Magnetization steps of spins 1 on a ring of 5 linked tetrahedra

All 20 sites have spin s = 1. H = Σ J Sᵢ·Sⱼ over 35 bonds:
J = 2 on 1–4, 1–20, 4–5, 5–8, 8–9, 9–12, 12–13, 13–16, 16–17, 17–20
J = 1 on 1–2, 1–3, 2–3, 2–4, 3–4, 5–6, 5–7, 6–7, 6–8, 7–8, 9–10, 9–11, 10–11, 10–12, 11–12, 13–14, 13–15, 14–15, 14–16, 15–16, 17–18, 17–19, 18–19, 18–20, 19–20
Bound the lowest energy E(S) of each total spin. With M the total Sᶻ, which M are provably the ground state's in H − hM?

Bounds on E(S) are rounded outwards (lower ones down, upper ones up). Gaps, steps and percentages come from the printed numbers.

The polarized state has E(20) = 25×1 + 10×2 = 45. A magnon Σ uᵢS⁻ᵢ lowers this by ε if εuᵢ = Σⱼ J sⱼ(uᵢ − uⱼ). Here Σⱼ J sⱼ is 6 on {1,4,5,8,9,12,13,16,17,20} and 3 on {2,3,6,7,10,11,14,15,18,19}, which leads to ε(ε − 4)⁶(ε − 10)(ε⁶ − 28ε⁵ + 296ε⁴ − 1460ε³ + 3320ε² − 2880ε + 720)² = 0. The largest ε is 10. With each spin split into 2s spins 1/2, magnons are bosons whose hard cores and SᶻSᶻ repulsion (J > 0) only raise the energy, so E(20 − k) ≥ 45 − 10k, and ε is the saturation field. A mode with this ε has u = 1 on {1,5,9,13,17} and −1 on {4,8,12,16,20}, and 0 elsewhere.

For S = 10, split H − 2M into solvable pieces and their symmetry images, whose minima add up to a lower bound. S(A) sums the spins on the sites A, and a ⊗ b → c gives the sizes of two spins and of their sum. M′ is a piece's own M:
  S₁·S₂₀ is least at 1 ⊗ 1 → 0: −2; likewise S₄·S₅, S₈·S₉, S₁₂·S₁₃ and S₁₆·S₁₇
  0.5 S₁·S(4,20) is least at 1 ⊗ 2 → 1: 0.5×(−3) = −1.5 [10 images]
  0.5 S(1,2,3,4)² − 2M′ is least at spin 1: 0.5×2 − 2×1 = −1; likewise S(5,6,7,8)², S(9,10,11,12)², S(13,14,15,16)² and S(17,18,19,20)²
Bonds in several pieces get their full J: 1 + 2×0.5 = 2 on 1–4, 1–20 (and bonds equivalent by symmetry). The pieces' fields total 2 on every site. Subtract the squares' s(s+1) terms, 20. The sum is −5×2 − 10×1.5 − 5×1 − 20 = −50, so at M = S, E(S) ≥ −50 + 2S.

A moment bound minimizes ⟨H⟩ requiring only ⟨O†O⟩ ≥ 0 for spin polynomials O of a given degree (at degree 3, scalars and vectors on connected sites), and that S² acts as S(S+1) in the moments used. From degree 2 it also uses two facts about a sector's lowest state: ⟨[H, Sᵢ·Sⱼ×Sₖ]⟩ = 0, and ⟨[O, [H, O]]⟩ ≥ 0 for O = Σ c Sᵢ·Sⱼ. At S = 10 the sizes are 15 (<0.1 s), 727 (2 s) and 1674 (6 s) moments. Certified bounds on E(S), with the pieces retuned for each S:
S | multiplets | magnons ≥ | pieces ≥ | degree 1 ≥ | degree 2 ≥ | degree 3 ≥ | trial ≤
19 | 19 | 35.000 | 35.000 | −3.409 | 34.373 | 34.997 | 35.000
18 | 190 | 25.000 | 25.000 | −10.121 | 24.540 | 25.270 | 25.371
17 | 1310 | 15.000 | 15.000 | −16.032 | 15.504 | 16.220 | 16.419
16 | 6935 | 5.000 | 5.000 | −21.143 | 7.270 | 7.984 | 8.273
15 | 29,849 | −5.000 | −5.000 | −25.454 | −0.153 | 0.549 | 0.906
14 | 108,186 | −15.000 | −11.000 | −28.964 | −6.756 | −6.090 | −5.700
13 | 338,010 | −25.000 | −17.000 | −31.801 | −12.521 | −11.925 | −11.521
12 | 925,395 | −35.000 | −22.000 | −34.401 | −17.418 | −16.919 | −16.508
11 | 2,246,465 | −45.000 | −26.000 | −36.801 | −21.432 | −21.022 | −20.610
10 | 4,877,300 | −55.000 | −30.000 | −39.001 | −24.549 | −24.198 | −23.904
9 | 9,528,500 | −65.000 | −32.000 | −41.001 | −26.937 | −26.454 | −25.952
8 | 1.7×10⁷ | −75.000 | −34.000 | −42.801 | −29.062 | −28.545 | −27.935
7 | 2.7×10⁷ | −85.000 | −36.000 | −44.401 | −30.974 | −30.486 | −29.904
6 | 3.9×10⁷ | −95.000 | −38.000 | −45.801 | −32.676 | −32.264 | −31.776
5 | 5.1×10⁷ | −105.000 | −40.000 | −47.001 | −34.169 | −33.826 | −32.857
4 | 5.9×10⁷ | −115.000 | −41.000 | −48.001 | −35.452 | −34.987 | −33.897
3 | 6.1×10⁷ | −125.000 | −42.000 | −48.801 | −36.524 | −35.999 | −35.617
2 | 5.4×10⁷ | −135.000 | −43.000 | −49.401 | −37.381 | −36.883 | −36.511
1 | 3.7×10⁷ | −145.000 | −44.000 | −49.801 | −38.010 | −37.637 | −37.388
0 | 1.3×10⁷ | −155.000 | −45.000 | −50.001 | −38.422 | −38.258 | −38.188

Relative to the spectrum's width, about 45 + 38.188 = 83.188, the worst gaps to the trial energies are 140% for magnons (at S = 0), 8.6% for pieces (at S = 5), 46% for degree 1 (at S = 19), 1.9% for degree 2 (at S = 4) and 1.3% for degree 3 (at S = 4).

M = S is lowest wherever its trial energy − hS is below the lower bound − hS′ of every other spin S′. That proves these steps below saturation:
  M = 0 between h = 0 and −37.637 + 38.188 = 0.551
  M = 10 between h = −23.904 + 26.454 = 2.55 and −21.022 + 23.904 = 2.882
  M = 11 between h = −20.61 + 24.198 = 3.588 and −16.919 + 20.61 = 3.691
  M = 12 between h = −16.508 + 21.022 = 4.514 and −11.925 + 16.508 = 4.583
  M = 13 between h = −11.521 + 16.919 = 5.398 and −6.09 + 11.521 = 5.431
  M = 14 between h = −5.7 + 11.925 = 6.225 and 0.549 + 5.7 = 6.249
  M = 15 between h = 0.906 + 6.09 = 6.996 and 7.984 − 0.906 = 7.078
  M = 16 between h = 8.273 − 0.549 = 7.724 and 16.22 − 8.273 = 7.947
  M = 17 between h = 16.419 − 7.984 = 8.435 and 25.27 − 16.419 = 8.851
  M = 18 between h = 25.371 − 16.22 = 9.151 and 35 − 25.371 = 9.629
  M = 19 between h = 35 − 25.27 = 9.73 and 45 − 35 = 10
The widest of these, at M = 0, spans 5.5% of the saturation field. The table leaves M = 1, 2, 3, 4, 5, 6, 7, 8 and 9 undecided.